Exactly solvable pieces for the spin-2 Heisenberg model on the bilayer J₁–J₂ honeycomb lattice, J = (1, 1/4, 1)

Spins 2 sit on the infinite bilayer J₁–J₂ honeycomb lattice. Its 2D cell has four sites (A1 to A4), and A2(−1,0) is A2 shifted by (−1,0) cells. Each cell's 20 bonds form three symmetry classes:
class 1, J₁ = 1: A1–A2, A1–A2(−1,0), A1–A2(0,−1), A3–A4, A3–A4(1,0), A3–A4(0,1) (in a layer, making separate nets)
class 2, J₂ = 1/4: A1–A1(1,0), A1–A1(0,1), A1–A1(1,−1), A2–A2(1,0), A2–A2(0,1), A2–A2(1,−1), A3–A3(1,0), A3–A3(0,1), A3–A3(1,−1), A4–A4(1,0), A4–A4(0,1), A4–A4(1,−1) (in a layer, making separate nets)
class 3, J₃ = 1: A1–A4, A2–A3 (rungs, making dimers)
H = Σ J Sᵢ·Sⱼ counts each bond once, with ħ = 1. Bound the ground-state energy per site, e.

Decimal bounds are rounded outwards (lower ones down, upper ones up). Gaps and percentages come from the printed numbers.

Let cₖ be the mean of ⟨S·S⟩ over class k. The classes have 3/2, 3 and 1/2 bonds per site, so e = (3/2)c₁ + (3/4)c₂ + (1/2)c₃. An operator inequality on a small piece, averaged over its symmetry copies, constrains c₁, c₂ and c₃ in any state. Minimizing e under such constraints gives a lower bound. A piece's sites are numbered as listed, and a sum of spins shares its letter with its quantum number.

Single bonds allow −6 ≤ c₁, c₂, c₃ ≤ 4, so e ≥ −33/2, with the optimum c = (−6, −6, −6).

Stars.
(a) On the four-arm star {A1, A2, A4, A2(−1,0), A2(0,−1)}, K = S₂+S₃+S₄+S₅ and T = S₁+K give S₁·K = (1/2)T(T+1) − (1/2)K(K+1) − 3, with minimum −18 at (K, T) = (8, 6) (next −16 at (7, 5), then −14 at (6, 4)). Its bonds 1–2, 1–4, 1–5 (class 1) and 1–3 (class 3) give 3c₁ + c₃ ≥ −18, which the last optimum's −24 violates.
(b) On the ten-arm star {A1, A2, A4, A1(1,0), A1(−1,0), A1(0,1), A1(0,−1), A2(−1,0), A2(0,−1), A1(1,−1), A1(−1,1)}, K = S₂+…+S₁₁ and T = S₁+K give S₁·K = (1/2)T(T+1) − (1/2)K(K+1) − 3, with minimum −42 at (K, T) = (20, 18) (next −40 at (19, 17), then −38 at (18, 16)). Its bonds 1–2, 1–8, 1–9 (class 1), 1–4, 1–5, 1–6, 1–7, 1–10, 1–11 (class 2) and 1–3 (class 3) give 3c₁ + 6c₂ + c₃ ≥ −42, which the last optimum's −60 violates.
By (a) and (b), e = (3/8)(3c₁ + c₃) + (1/8)(3c₁ + 6c₂ + c₃) ≥ −27/4 − 21/4 = −12, now at c = (−14/3, −4, −4).

Simplices.
(c) On the tetrahedron {A1, A2, A1(1,0), A1(0,1)}, T = S₁+S₂+S₃+S₄ gives S₁·S₂ + S₁·S₃ + S₁·S₄ + S₂·S₃ + S₂·S₄ + S₃·S₄ = (1/2)T(T+1) − 12, with minimum −12 at T = 0 (next −11 at 1, then −9 at 2). Its bonds 1–2, 2–3, 2–4 (class 1) and 1–3, 1–4, 3–4 (class 2) give 3c₁ + 3c₂ ≥ −12, which the last optimum's −26 violates.
The new optimum also rests on pieces of an earlier kind.
(d) On the two-arm star {A1, A2, A4}, K = S₂+S₃ and T = S₁+K give S₁·K = (1/2)T(T+1) − (1/2)K(K+1) − 3, with minimum −10 at (K, T) = (4, 2) (next −8 at (3, 1), then −7 at (4, 3)). Its bonds 1–2 (class 1) and 1–3 (class 3) give c₁ + c₃ ≥ −10, which the last optimum's −26/3 satisfies.
(e) On the three-arm star {A1, A2, A4, A2(−1,0)}, K = S₂+S₃+S₄ and T = S₁+K give S₁·K = (1/2)T(T+1) − (1/2)K(K+1) − 3, with minimum −14 at (K, T) = (6, 4) (next −12 at (5, 3), then −10 at (4, 2)). Its bonds 1–2, 1–4 (class 1) and 1–3 (class 3) give 2c₁ + c₃ ≥ −14, which the last optimum's −40/3 satisfies.
By (d), (e) and (c), e = (1/4)(c₁ + c₃) + (1/4)(2c₁ + c₃) + (1/4)(3c₁ + 3c₂) ≥ −5/2 − 7/2 − 3 = −9, now at c = (−4, 0, −6).

Complete multipartite pieces gain nothing, as c = (−4, 0, −6) still satisfies all 5 inequalities kept for these pieces, which aren't listed here.

Pieces with weighted inner bonds.
(f) On the 5-site piece {A1, A4, A2, A2(−1,0), A2(0,−1)}, K = S₃+S₄+S₅, L = S₂+K and T = S₁+L give 2S₁·L + S₃·S₄ + S₃·S₅ + S₄·S₅ = T(T+1) − L(L+1) + (1/2)K(K+1) − 15, with minimum −27 at (K, L, T) = (3, 5, 3) and (4, 6, 4) (next −26 at (2, 4, 2) and (5, 7, 5)). Its bonds 1–3, 1–4, 1–5 (class 1), 3–4, 3–5, 4–5 (class 2) and 1–2 (class 3), counted with their weights, give 6c₁ + 3c₂ + 2c₃ ≥ −27, which the last optimum's −36 violates.
By (f), e = (1/4)(6c₁ + 3c₂ + 2c₃) ≥ −27/4, now at c = (−2, −1, −6).

Trial states give upper bounds.
Point the spins in a plane, with A1 at 0°, A2 at 120°, A3 at 300°, A4 at 180°, and turn them by 240° and 300° per cell along the two axes. Then c₁ = (8/3)cos 120° + (4/3)cos 180°, c₂ = (8/3)cos 60° + (4/3)cos 120° and c₃ = 4cos 180°, so e ≤ −11/2 = −5.5.
Put A2 and A4 down and A1 and A3 up in every cell. Then 6 of 6, 0 of 12 and 2 of 2 bonds are antiparallel, so c = (−4, 4, −4) and e ≤ −5.
On each antiparallel bond, with i up and j down, now apply exp(−2iθ SˣᵢSʸⱼ), and write s = sin θ, u = cos θ. These gates commute, and a partner of spin S shortens a site's mean spin by u^(2S). Summing 2S over a site's partners gives m = 16. With g = uᵐ⁻¹, a gated bond's ⟨S·S⟩ is multiplied by gᵢgⱼ + s(gᵢ + gⱼ), and any other's by u^(2S) for each partner that its ends don't share:
  c₁ = −4u³⁰ − 8su¹⁵
  c₂ = 4u²⁴
  c₃ = −4u³⁰ − 8su¹⁵
At s = 0.09, c ≈ (−4.2180, 3.6281, −4.2180) and e ≤ −5.7149.
Or isolate the square {A1, A3, A2, A4}, repeated in every cell. Rotation-averaged ground states make all other bonds vanish. On {A1, A3, A2, A4}, K = S₁+S₂, L = S₃+S₄ and T = K+L give K·L = (1/2)T(T+1) − (1/2)L(L+1) − (1/2)K(K+1), with minimum −20 at (K, L, T) = (4, 4, 0). So e ≤ (−20)/4 = −5.

Each row keeps the pieces above it, except in the last column. Gaps run from the exact fractions above to the −5.7149 of the gated state, relative to its magnitude.
pieces added | inequalities kept for these pieces (the strongest for each left side) | e ≥ | gap | e ≥ from these and single bonds
single bonds | 6 | −16.5000 | 189% | −16.5000
stars | 18 | −12.0000 | 110% | −12.0000
simplices | 3 | −9.0000 | 57% | −9.7500
complete multipartite pieces | 5 | −9.0000 | 57% | −13.2500
pieces with weighted inner bonds | 313 | −6.7500 | 18% | −6.7500
The last column also rests on:
  2c₁ + c₂ ≥ −9, from equal weights on the triangle {A1, A2, A1(1,0)}
  2c₁ + 2c₃ ≥ −20, from equal weights on the square {A1, A3, A2, A4} (opposite corners first)
  4c₁ + 4c₂ ≥ −36, from equal weights on the complete bipartite graph of 2 + 4 sites {A1, A2, A1(1,0), A1(0,1), A2(−1,0), A2(0,−1)}
  for simplices, e = (1/2)c₃ + (3/4)(2c₁ + c₂) ≥ −3 − 27/4 = −39/4
  for complete multipartite pieces, e = (1/4)c₁ + (1/4)(2c₁ + 2c₃) + (3/16)(4c₁ + 4c₂) ≥ −3/2 − 5 − 27/4 = −53/4
Of the inequalities kept in all rows together, 330 aren't printed above, as no bound in the table needs them.

So −6.7500 ≤ e ≤ −5.7149. With e ≤ −5.7149, single bonds and the lettered inequalities force c₁ ≤ 0.381; c₂ ≥ −4.381; c₃ ≤ 3.571.